Gap of a frustration-free condensate with 3 modes

N bosons with annihilators a, b, c have the Hamiltonian H/N, where H = 2B₁†B₁ + B₂†B₂ + 2B₃†B₃ + B₄†B₄ + 2B₅†B₅ and
B₁ = 2a² − ab
B₂ = 4a² − b²
B₃ = ab − 2ac
B₄ = ab − 2c²
B₅ = bc − 2c²
Bound the least nonzero level Δ as N → ∞.

All bounds are rounded outwards (lower ones down, upper ones up). The percentage width comes from the printed bounds.

H is a sum of positive terms hᵢⱼ, one for each pair of particles. On monomials in the creation operators it acts by differentiation, and is an integer matrix. Two particles: H = [[48,−4,0,−8,0,0], [−8,5,−4,0,0,−4], [0,−4,8,0,0,0], [−8,0,0,2,0,0], [0,0,0,0,2,−8], [0,−2,0,0,−4,24]] on a²,ab,ac,b²,bc,c². So a pair term has norm at most 50.054.

Upper bounds. A condensate φ on which every B vanishes has zero energy. Move one boson to an eigenvector of the weighted sum of ∇B∇Bᵀ/|φ|². That state is an eigenstate of H/N up to an error of order 1/√N, so each nonzero eigenvalue x is at least Δ. For example, by amplitudes a:b:c,
1:2:1 has [[76,−34,−8], [−34,23,−12], [−8,−12,32]]/6, x(6x² − 131x + 592) = 0, so Δ ≤ 6.389.

Lower bounds. H² sums products of pair terms that coincide (≥ 0), share one particle (T) or are disjoint (R ≥ 0). If T + tR ≥ κH for n particles and some fixed t, averaging over the n-subsets of N particles gives T + tR(n − 3)/(N − 3) ≥ κH(N − 2)/(n − 2). For large N the left side is at most H², so Δ ≥ κ/(n − 2). For n = 3, κ is the least generalized eigenvalue away from the zero mode. On the class of connected states on which H acts:
a³,a²b,a²c,ab²,abc,ac²,b³,b²c,bc²,c³: H = [[144,−8,0,−8,0,0,0,0,0,0], [−24,58,−8,−8,0,−4,−24,0,0,0], [0,−8,64,0,−4,0,0,−8,0,0], [−24,−8,0,12,−4,0,0,0,−4,0], [0,0,−8,−8,15,−16,0,0,0,−12], [0,−4,0,0,−8,40,0,0,0,0], [0,−8,0,0,0,0,6,0,0,0], [0,0,−8,0,0,0,0,6,−8,0], [0,0,0,−4,0,0,0,−8,28,−24], [0,0,0,0,−2,0,0,0,−8,72]], T = [[13920,−1128,32,−784,32,16,192,0,32,0], [−3384,1330,−872,−8,64,−276,−336,64,16,0], [96,−872,1696,96,−104,48,192,−160,64,0], [−2352,−8,96,218,−56,96,0,0,−44,144], [192,128,−208,−112,244,−568,0,0,80,−696], [48,−276,48,96,−284,968,96,0,0,48], [192,−112,64,0,0,32,24,0,0,0], [0,64,−160,0,0,0,0,24,−64,192], [96,16,64,−44,40,0,0,−64,368,−1776], [0,0,0,48,−116,16,0,64,−592,3552]], κ = −6.192
That proves nothing.

Lower bounds on Δ as n grows. Knabe's version uses only the n-particle gap ε and the pair term's norm, and the other columns are κ/(n − 2):
n | largest matrix | gap ε of H ≥ | Knabe (ε − 50.054)/(n − 2) | t = 0 | t = 1 | t = 100 | seconds
3 | 10 | 2.466 | none | fails (≈ −6.2) | fails (≈ −6.2) | fails (≈ −6.2) | 0.01
4 | 15 | 5.549 | none | fails (≈ −4.2) | fails (≈ −3.5) | 5.31 | 0.02
5 | 21 | 9.824 | none | fails (≈ −3.0) | fails (≈ −1.7) | 6.07 | 0.02
7 | 36 | 21.19 | none | fails (≈ −1.6) | 0.767 | 6.28 | 0.02
10 | 66 | 41.23 | none | fails (≈ −0.45) | 2.84 | 6.338 | 0.03
15 | 136 | 74.76 | 1.90 | 0.583 | 4.27 | 6.361 | 0.09
25 | 351 | 139.9 | 3.90 | 1.45 | 5.21 | 6.374 | 0.7

So 6.374 ≤ Δ ≤ 6.389, a width of 0.23% of the upper bound. A worst state (uncertified) at n = 25, t = 100 has mean composition 16:65:19%, against 17:67:17% (100% in all before rounding) for the best condensate above.